A strict-correlation bound on the ground state of three dipoles hopping on 5 sites of a triangular lattice

A finite lattice model has three spin-polarized fermionic dipoles, at most one per site. Along two unit vectors at 60°, the sites are A (1,0), B (1,1), C (0,2), D (1,2), E (0,3):

  A
   B
  C D
   E

The dipolar pair energy 200/r³ is rounded to w = 200, 38, 25, 11 at squared distances r² = 1, 3, 4, 7. A trap 20r² around B gives the rounded site energies v = A 20, B 0, C 20, D 20, E 60. With n_i counting the particles on site i, the Hamiltonian is Ĥ = T + Σ v_i n_i + W, where W is the total repulsion and T hops with amplitude −t = −80 along the bonds AB, BC, BD, CD, CE, DE. E₀ is its lowest eigenvalue.

Bounds are rounded outwards (lower ones down, upper ones up). Gaps come from the printed numbers.

The pair energies are
    B   C   D   E
A 200  38  25  11
B     200 200  38
C         200 200
D             200

Upper bounds. Without hopping, the best configuration (list of occupied sites) is ACD, with repulsion 38 + 25 + 200 = 263 and site energy 60, so E₀ ≤ 323. A trial vector from diagonalizing 10 states gives E₀ ≤ 144.24, with ⟨n⟩ = A 0.96, B 0.49, C 0.30, D 0.33, E 0.92. Gaps are relative to the 178.76 that hopping gains.

Lower bounds. For any potential u, Ĥ = (T + Σ (v_i + u_i) n_i) + (W − Σ u_i n_i). The first part describes free fermions, and is at least the sum of its lowest filled levels, which are rounded down here. The second is classical, and is at least its minimum over the 10 configurations.
1. Take u = 0. The filled levels sum to −190.81 − 35.29 + 80.23 = −145.87. The classical minimum is 236, at ADE. So E₀ ≥ 90.13 (gap 30%).
2. Take u = −v, which leaves bare hopping. The filled levels sum to −211.30 − 57.90 + 47.13 = −222.07. The classical minimum is 263 + 60 = 323, at ACD. So E₀ ≥ 100.93 (gap 24%).
3. Take the mean field of the trial occupations, Σ_{j≠i} w_ij ⟨n_j⟩, rounded and shifted: u = (0, 225, 256, 238, 27). The filled levels sum to −28.67 + 15.94 + 178.62 = 165.89. The classical minimum is 263 − 494 = −231, at ACD. So E₀ ≥ −65.11 (gap 117%).
4. Maximize over u, which is Kohn–Sham theory with the strictly correlated functional, and round: u = (0, 202, 189, 189, 162). The filled levels sum to −33.06 + 36.65 + 227.32 = 230.91. The classical minimum is 249 − 364 = −115, at ABE (tied with ACD, ADE, BCE and BDE). So E₀ ≥ 115.91 (gap 16%).

Before u is rounded, mixtures of the free ground states and of the classical minima share one density, A 0.98, B 0.69, C 0.32, D 0.32, E 0.69 (uncertified). The determinant of the filled levels is itself a trial state, with energy at most 166.8. The gap of 28.33 has two sources: the trial vector lies 13.16 above step 4's sum of levels and 15.17 above its classical minimum. Seven of the vector's likeliest configurations are
configuration | repulsion W | Σu | W − Σu above its minimum | probability
ABE | 200 + 11 + 38 = 249 | 364 | 0 | 0.3708
ADE | 25 + 11 + 200 = 236 | 351 | 0 | 0.2754
ACE | 38 + 11 + 200 = 249 | 351 | 13 | 0.2378
ABC | 200 + 38 + 200 = 438 | 391 | 162 | 0.0391
ABD | 200 + 25 + 200 = 425 | 391 | 149 | 0.0386
BDE | 200 + 38 + 200 = 438 | 553 | 0 | 0.0202
BCE | 200 + 38 + 200 = 438 | 553 | 0 | 0.0178

Changing the hopping, with u optimized anew and each gap relative to that hopping's gain:
t | E₀ ≥, with u = 0 | E₀ ≥, best u | E₀ ≤ | gap
5 | 269.8 | 314.18 | 320.44 | 245%
10 | 262.0 | 301.31 | 313.92 | 139%
50 | 170.3 | 196.13 | 221.43 | 25%
80 | 90.1 | 115.91 | 144.24 | 16%
100 | 35.5 | 62.02 | 91.38 | 13%
300 | −517.3 | −485.67 | −454.42 | 4.0%